The one-dimensional soft-Coulomb model of H₃

Three electrons on a continuous line repel by w(r) = 1/√(r² + 1), in atomic units. Fixed nuclei of charges 1, 1 and 1 at x = −1.5, 0 and 1.5 attract each with v(x) = −1/√((x + 1.5)² + 1) − 1/√(x² + 1) − 1/√((x − 1.5)² + 1). E is the lowest doublet, and E′ the lowest quartet. Nuclear repulsion is not included.

Bounds, including those on v and orbital energies, are rounded outwards (lower ones down, upper ones up). Gaps come from the printed numbers.

Cutting the line at ±17 with Neumann conditions can only lower E, and v ≥ −0.178 outside. With one, two or three electrons out there, their repulsion dropped and the rest bounded as below, the energy is at least −3.058 − 0.178 = −3.236, −1.854 − 2 × 0.178 = −2.210 or −3 × 0.178 = −0.534. So a lower bound for |x| < 17 holds on the whole line, up to −3.236.

At the nuclei, v(0) = −1/√3.25 − 1 − 1/√3.25 = −2.109 and v(1.5) = −1/√10 − 1/√3.25 − 1 = −1.871. Inside the cuts, orbitals 1 to 6 have energies of at least −1.854, −1.381, −0.938, −0.630, −0.457, −0.338. Dropping w gives E ≥ −2 × 1.854 − 1.381 = −5.089.

A preliminary trial state gives E ≤ −3.51. Bazley's inequality w ≥ P[P(w + c)⁻¹P]⁻¹P − c holds for any projection P and shift c > 0. If P keeps the orbital products with energy under the cutoff −3.51 + 3c, all others stay at or above −3.51, and a finite matrix gives the bound. Projected singly, the pairs in the orbitals (1,1,2), even or odd under exchange, would trade means for harmonic means:
pair | number | ⟨w⟩ | 1/⟨1/(w + 0.05)⟩ − 0.05
(1,1) even | 1 | 0.699 | 0.622
(1,2) odd | 1.5 | 0.567 − 0.128 ≈ 0.439 | 0.393
(1,2) even | 0.5 | 0.567 + 0.128 ≈ 0.695 | 0.614
First order is about −5.089 + 0.699 + 1.5 × 0.439 + 0.5 × 0.695 ≈ −3.384. The cutoff −3.36 keeps 36 doublets and gives −3.535. The best trial state's main configurations in the first eight orbitals have these uncertified weights.
orbitals | energy | in that matrix's lowest state | in the best trial state
(1,1,2) | −2 × 1.854 − 1.381 = −5.089 | 0.8472 | 0.8312
(1,2,3) | −1.854 − 1.381 − 0.938 = −4.173 | 0.0791 | 0.0834
(1,1,4) | −2 × 1.854 − 0.630 = −4.338 | 0.0694 | 0.0777
(2,2,4) | −2 × 1.381 − 0.630 = −3.392 | 0.0014 | 0.0017
(1,3,4) | −1.854 − 0.938 − 0.630 = −3.422 | 0.0011 | 0.0016
(1,1,6) | −2 × 1.854 − 0.338 = −4.046 | 0.0009 | 0.0009
(2,3,3) | −1.381 − 2 × 0.938 = −3.257 | left out | 0.0009
all others | – | 0.0009 | 0.0026

Rayleigh–Ritz with walls at ±17 gives upper bounds, and gaps are relative to w's effect, 1.57.
c | cutoff | Neumann states | lower | upper | gap | time
0.05 | −3.36 | 36 | −3.535 | −3.509 | 1.7% | 70 ms
0.3 | −2.61 | 108 | −3.5206 | −3.5129 | 0.49% | 0.10 s
0.5 | −2.01 | 267 | −3.5178 | −3.5142 | 0.23% | 0.17 s
1 | −0.51 | 1263 | −3.51590 | −3.51503 | 0.055% | 1.4 s
So −3.51590 ≤ E ≤ −3.51503. Removing electrons in turn (the least spin is lowest, by Lieb–Mattis) leaves H₃⁺ in [−3.05793, −3.05790], costing 0.45710 to 0.45800, then H₃²⁺ in [−1.85337, −1.85336], costing 1.20453 to 1.20457.

The same method encloses the other state.
state | bound without w (inside the cuts) | main orbitals and weight | lower | upper | minus E
lowest quartet | −4.173 | (1,2,3), 80% | −3.06200 | −3.06120 | [0.45303, 0.45470]

Moving the three nuclei gives:
spacings | nuclear repulsion | that plus E | E′ − E
0.5, 0.5 | 2w(0.5) + w(1) = 2.4960 | [−1.5891, −1.5854] | [0.7576, 0.7625]
1, 1 | 2w(1) + w(2) = 1.8614 | [−1.9474, −1.9446] | [0.6056, 0.6107]
1.5, 1.5 | 2w(1.5) + w(3) = 1.425628 | [−2.09028, −2.08940] | [0.45303, 0.45470]
2, 2 | 2w(2) + w(4) = 1.1370 | [−2.1192, −2.1167] | [0.3159, 0.3199]
3, 3 | 2w(3) + w(6) = 0.7969 | [−2.06631, −2.06539] | [0.12071, 0.12228]
So along this path the total has a local minimum between (1.5, 1.5) and (3, 3).